Extinction rate of a population with one-way infection and death by isolation

Each site of an infinite chain is empty (0) or holds a particle (1). Strings of adjacent sites change as follows:
1 → 0 at rate 1
10 → 11 at rate 0.5
010 → 000 at rate 0.5
Bound the gap α above the empty state: the supremum of the rates at which the mean particle number decays exponentially from every finite start.

Bounds are rounded outwards (lower ones down, upper ones up). Percentages come from the printed bounds.

Let [w] count the occurrences of a pattern w, with * for any site, and let a prime denote the expected rate of change. Empty sites can be eliminated, as in [10] = [1] − [11]. Then
[1]′ = −[1] + 0.5[11] − 0.5[111]
[11]′ = 0.5[1] − 2.5[11] + 0.5[1*1] − 0.5[111]
[111]′ = 0.5[11] + 0.5[1*1] − 4[111] + 0.5[1*11] − 0.5[1111]

Lower bounds. These equations need not close. It is enough to find a combination F, at least a multiple of the particle number, with F′ ≤ −γF in every finite configuration; then α ≥ γ.
- F = [1] has F′ = −[1] + 0.5[11] − 0.5[111]. On the configurations 1, 11, 101, 111, 1001, 1011, 1101, 1111, −F′/F is 1.00, 0.75, 1.00, 0.83, 1.00, 0.83, 0.83, 0.88. In general −F′ − 0.75F = 0.25[010] + 0.25[111] ≥ 0, so α ≥ 0.75.
- F = 5[1] + [11] has F′ = −4.5[1] + 0.5[1*1] − 3[111]. On the configurations 1, 11, 101, 111, 1001, 1011, 1101, 1111, −F′/F is 0.90, 0.82, 0.85, 0.94, 0.90, 0.81, 0.81, 1.00. In general −F′ − 0.77F = 0.015[1] + 0.5[001] + 0.135[010] + 2.365[111] ≥ 0, so α ≥ 0.77.
- F = 20[1] + 5[11] − 4[111] = 20[1] + [11] + 4[011] has F′ = −17.5[1] − 4.5[11] + 0.5[1*1] + 3.5[111] − 2[1*11] + 2[1111]. On the configurations 1, 11, 101, 111, 1001, 1011, 1101, 1111, −F′/F is 0.88, 0.88, 0.86, 0.87, 0.88, 0.90, 0.87, 0.87. In general −F′ − 0.85F = 0.15[11] + 1.1[011] + 0.5[0010] + 1.5[1011] ≥ 0, so α ≥ 0.85.

Upper bounds. Ending the process once its particles span more than 3 sites only speeds the decay. The shapes 1, 11, 101, 111 then have the generator G = [[−2,0.5,0,0], [2,−2.5,0,0.5], [3,0,−4,0.5], [0,2,1,−3.5]]. The vector f = (3, 6, 4, 6) has −Gf = (3, 6, 4, 5) ≤ 1.00f, so α ≤ 1.00. Widths 2, 4, 6, 9, 12 with f optimized give 1.22, 0.911, 0.8788, 0.87539, 0.875299 (the last in 4 s).

An F with F′ ≥ −γF likewise gives α ≤ γ. Linear programs over the patterns up to each length, verified in integers, give:
length | α ≥ | α ≤ | seconds
1 | 0.750 | 1.00 | 0.2
2 | 0.775 | 1.00 | 0.2
3 | 0.8710 | 0.890 | 0.2
4 | 0.87487 | 0.8780 | 0.3
5 | 0.875270 | 0.87583 | 0.3
6 | 0.875280 | 0.87542 | 0.6
8 | 0.875280 | 0.875310 | 11

So 0.875280 ≤ α ≤ 0.875299, a width of 0.0022% of the upper bound. Counts of single sites reach 86% of the upper bound.